The first gap of a non-separable three-dimensional optical lattice, without searching the zone

An atom in the infinite continuum has H = −(∂x² + 0.75∂y² + 2∂z²) + V, of period 2π in each coordinate, with

V = −0.8 C₁ − C₂ − 0.6 C₃ − 0.2 C₄
C₁ = cos x
C₂ = cos y
C₃ = cos z
C₄ = cos x cos y cos z

All quantities are dimensionless, and Eₙ(k) is the nth Bloch level. Bound Δ = min E₂(k) − max E₁(k).

Bounds are rounded outwards (lower ones down, upper ones up). Percentages and bounds on Δ come from the printed numbers.

First compare with separable potentials. For factors in [−1, 1], a product falls short of 1 by at most the sum of their shortfalls, and is at most the mean of their squares. Both bounds are exact at the origin:

−2 + cos x + cos y + cos z ≤ C₄ ≤ 1/2 + (1/6) cos 2x + (1/6) cos 2y + (1/6) cos 2z
V ≥ V₋ = −0.1 − 0.8 cos x − (1/30) cos 2x − cos y − (1/30) cos 2y − 0.6 cos z − (1/30) cos 2z
V ≤ V₊ = 0.4 − cos x − 1.2 cos y − 0.8 cos z

Their bands are sums of one-dimensional bands, whose edges are periodic or antiperiodic levels. Leaving out the constants:

axis | V₋: band 1 starts above | V₋: band 2 starts above | V₊: band 1 ends below
x | −0.267 | 0.560 | −0.347
y | −0.454 | 0.481 | −0.576
z | −0.088 | 0.778 | 0.064

So E₁ ≤ 0.4 − 0.347 − 0.576 + 0.064 = −0.459 and, exciting along x, E₂ ≥ −0.1 + 0.56 − 0.454 − 0.088 = −0.082. That proves Δ ≥ 0.377.

Next put walls at x, y, z = ±π. Every Bloch state is allowed by free (Neumann) walls, and every state within hard (Dirichlet) walls obeys any Bloch condition. So at all k, E₂ is at least the second free level N₂, and E₁ at most the first hard level D₁. The box's states separate by parity. Term by term, V ≥ v = −(0.8×1 + 1×1 + 0.6×1 + 0.2×1) = −2.6.

The factor cosⁿ(x/2) vanishes on the walls, and has ⟨−∂x²⟩ = n²/(8n − 4) and ⟨cos hx⟩ = n!²/[(n − h)!(n + h)!]. The product with n = 2, 3 and 1 has kinetic energy 1/3 + 27/80 + 1/2, and ⟨C₁⟩ = 2/3, ⟨C₂⟩ = 3/4, ⟨C₃⟩ = 1/2 and ⟨C₄⟩ = 1/4. So D₁ ≤ −0.462, which with the bound from V₋ gives Δ ≥ 0.38.

N₂ is the least of the second all-even free level and the other parities' lowest ones.

In large bases of sines and cosines, Ritz's method and a Schur complement, with V ≥ −2.6 on the omitted functions, give:

walls | first function | its energy | lowest level | second level
free | 1 | 0 | [−0.818, −0.817] | [0.684, 0.685]
free | sin(z/2) | 0.8 | [0.098, 0.099] | –
free | sin(y/2) | 0.6875 | [0.123, 0.124] | –
free | sin(x/2) | 0.65 | [0.02950, 0.02951] | –
free | sin(y/2) sin(z/2) | 1.4875 | [0.982, 0.983] | –
free | sin(x/2) sin(z/2) | 1.45 | [0.869, 0.870] | –
free | sin(x/2) sin(y/2) | 1.3375 | [0.937, 0.938] | –
free | sin(x/2) sin(y/2) sin(z/2) | 2.1625 | [1.801, 1.802] | –
hard | cos(x/2) cos(y/2) cos(z/2) | −0.2875 | [−0.52285, −0.52284] | –

So N₂ ≥ 0.02950, from the sin(x/2) level, D₁ ≤ −0.52284, and Δ ≥ 0.55234. Conversely, E₂ ≤ 0.02951 at k = (1/2, 0, 0) and E₁ ≥ −0.52285 at (1/2, 1/2, 1/2), so Δ ≤ 0.55236. Reflected in the walls, a box's states are Bloch states, and here the walls lose nothing within the precision. Smaller bases, with at least one function for each level, fall short of that upper bound on Δ as follows.

kinetic energy up to | free functions | N₂ ≥ | D₁ ≤ | Δ ≥ | relative shortfall | time
1 | 11 | −1.63 | −0.28 | −1.35 | 344% | 92 ms
2.5 | 28 | −0.41 | −0.41 | 0.00 | 100% | 0.1 s
5 | 65 | 0.025 | −0.513 | 0.538 | 2.6% | 72 ms
10 | 159 | 0.02948 | −0.52273 | 0.55221 | 0.027% | 0.1 s
20 | 398 | 0.02950 | −0.52284 | 0.55234 | 0.0036% | 63 ms

Moving one pair of walls to 0 and 2π gives N₂ ≥ −0.775 and D₁ ≤ 0.318 for x; N₂ ≥ −0.806 and D₁ ≤ 0.436 for y; N₂ ≥ −0.573 and D₁ ≤ 0.164 for z. Each of these fails to separate the bands.